One proton and three neutrons in the 0g9/2 shell with a Gaussian force: bounds on the lowest I = 3, T = 1 level

One proton and three neutrons occupy one j = 9/2 orbit, a finite basis of 20 states, as in the simplest model of ⁸⁴Nb on a ⁸⁰Zr core. In MeV,
H = −2 n₀ − 1.53 n₁ − 1.62 n₂ − 1.55 n₃ − 1.08 n₄ − 1.57 n₅ − 0.67 n₆ − 1.79 n₇ − 0.34 n₈ − 3.09 n₉,
where n_J counts the pairs of angular momentum J = 0, …, 9 (isospin 1 for even J, 0 for odd). The pair energies come, scaled and rounded, from an attraction ∝ exp(−r²/μ²) that acts only in even partial waves, with μ = 2 in units of the oscillator length. Bound E, the lowest of the seven levels with total spin I = 3 and isospin T = 1.

Bounds are rounded outwards (lower ones down, upper ones up), and the certificate's collected terms down. Gaps and percentages come from the printed numbers.

⟨H⟩ depends only on the mean n_J ≥ 0, so minimizing it under any conditions that every state obeys bounds E from below. There are 4·3/2 = 6 pairs, so E ≥ 6·(−3.09) = −18.54. Written as a sum over pairs, T² fixes Y = n₀ + n₂ + n₄ + n₆ + n₈ at T(T + 1)/2 + 3·4·2/8 = 4. Likewise I² fixes X = 2 n₁ + 6 n₂ + 12 n₃ + 20 n₄ + 30 n₅ + 42 n₆ + 56 n₇ + 72 n₈ + 90 n₉ at I(I + 1) + 4·2·j(j + 1) = 12 + 198 = 210. These sum rules give −13.49, at n₀ = 43/12, n₈ = 5/12 and n₉ = 2.

The square of the rank-k multipole operator (k = 2, …, 9) can't be negative. Recoupled into pairs, it is G_k = 4 + 2 Σ R_k(J) n_J ≥ 0, with R_k(J) = −10(−1)^J{9/2 9/2 J; 9/2 9/2 k} (a 6j symbol). The isovector one (k ≥ 1) is G′_k = 12 + 2 (Σ_(J even) − 3 Σ_(J odd)) R_k(J) n_J ≥ 0. The SO(5) quasi-spin Casimir gives n₀ = [(4 − v)(22 − v)/4 + t(t + 1) − 2]/10 at seniority v and reduced isospin t. State counting allows (v, t) = (2, 0) and (4, 1), with n₀ = 4/5 and 0, so n₀ ≤ 4/5.

Of these 18 inequalities the minimum violates six. Each step imposes the violated one that raises the bound most. Only the closest runners-up are named, and bounds come from the unrounded minima.
1. G′₁ = 12 − (198 n₀ − 570 n₁ + 174 n₂ − 450 n₃ + 118 n₄ − 234 n₅ + 30 n₆ + 78 n₇ − 90 n₈ + 486 n₉)/99 is −4.61 there. Imposing G′₁ ≥ 0 gives E ≥ −12.33, at n₀ = 51/16, n₁ ≈ 0.324, n₈ = 13/16 and n₉ ≈ 1.68. In its place, G₉ (which was −3.2) would give −12.43, n₀ ≤ 4/5 would give −12.76 and G₃ (which was −2.4) would give −13.06.
2. Imposing n₀ ≤ 4/5 gives E ≥ −11.70, at n₀ = 4/5, n₁ ≈ 0.324, n₂ ≈ 2.60, n₈ ≈ 0.595 and n₉ ≈ 1.68. In its place, G₉ (which was −1.8) would give −11.73, G₃ (which was −2.7) would give −11.88 and G₅ (which was −2.9) would give −12.05.
Now all 18 hold. For a certificate, subtract the conditions with rounded multipliers, collect terms, and give all 6 pairs the lowest coefficient:
H ≥ H − 0.2297 G′₁ − 0.2636 (4/5 − n₀) − 1.596 (Y − 4) − 0.01011 (X − 210)
≥ 5.539 − 2.873 n₀ − 2.873 n₁ − 2.873 n₂ − 2.716 n₃ − 2.605 n₄ − 2.417 n₅ − 2.622 n₆ − 2.176 n₇ − 2.873 n₈ − 2.873 n₉
≥ 5.539 − 6·2.873 ≥ −11.70.
Leaving out one group at a time, the linear program falls to −12.43 without the G′_k and to −11.73 without seniority, and can spare the even-rank G_k or the odd-rank G_k.

Trial states in this sector bound E from above. One of greatest G₂, with n_J ≈ 0.27, 0.39, 1.54, 0.39, 1.06, 0.20, 0.13, 0.02, 1.00, 1.00, gives E ≤ −9.24. The best I = 3, T = 1 vector in 76 determinants (30 ms), with n_J ≈ 0.20, 0.35, 1.79, 0.33, 0.89, 0.29, 0.12, 0.07, 1.00, 0.97, gives E ≤ −9.28. The best vector's excess of 2.42 MeV over −11.70 comes from the certificate's terms (multiplier times value in the unrounded state), led by 0.2297·7.65 for G′₁ (73%), 0.268·0.886 for n₄ (10%), 0.2636·0.600 for (4/5 − n₀) (7%), 0.456·0.286 for n₅ (5%) and 0.157·0.333 for n₃ (2%).

For O of the form a†a†a† (T1) or a†a†a (T2), the three-body terms of O†O + OO† ≥ 0 cancel, which leaves 49 matrix conditions on the n_J, of size ≤ 10. Step 2 violates eleven, above all T2 at rank 9/2 and isospin 1/2. That one implies −48 n₀ + 209 n₁ − 27 n₂ + 147 n₃ + 11 n₄ + 78 n₅ + 30 n₆ + 19 n₇ + 43 n₈ − 26 n₉ ≥ 0, where step 2 has −59, and this cut alone gives −11.11. With all 49, a minimum (uncertified) has n_J ≈ 0.80, 0.39, 2.10, 0.13, 0.34, 0.00, 0.00, 0.00, 0.77, 1.48.
conditions | E ≥ | gap | time
sum rules | −13.49 | 218% | <1 ms
linear program | −11.70 | 125% | 2 ms
+ T1 | −11.70 | 125% | 30 ms
+ T2 | −11.00 | 89% | 90 ms
Gaps to the upper bound are shares of the 1.93 MeV of binding below −7.35, the mean energy of all T = 1 states. So −11.00 ≤ E ≤ −9.28 MeV, with the lower bound from the T2 row, whose own certificate isn't printed.

Nearby spins have these numbers of levels, two lower bounds and upper bound.
I | levels | linear program | + T1, T2 | E ≤
1 | 4 | −11.80 | −11.02 | −9.47
2 | 4 | −11.78 | −11.05 | −9.46
3 | 7 | −11.70 | −11.00 | −9.28
4 | 6 | −11.67 | −10.93 | −9.18
5 | 8 | −11.52 | −10.85 | −8.97
6 | 7 | −11.45 | −10.74 | −9.07
7 | 8 | −11.26 | −10.62 | −8.88
8 | 6 | −11.15 | −10.47 | −9.68
The lowest T = 1 level lies at or below −9.68. Run on all 15 possible spins, listed or not, the linear program leaves I ≤ 12 for it, the least bound among the rest being −9.25 at I = 13. Adding T1 and T2 leaves I ≤ 11, the least bound among the rest being −9.58 at I = 12.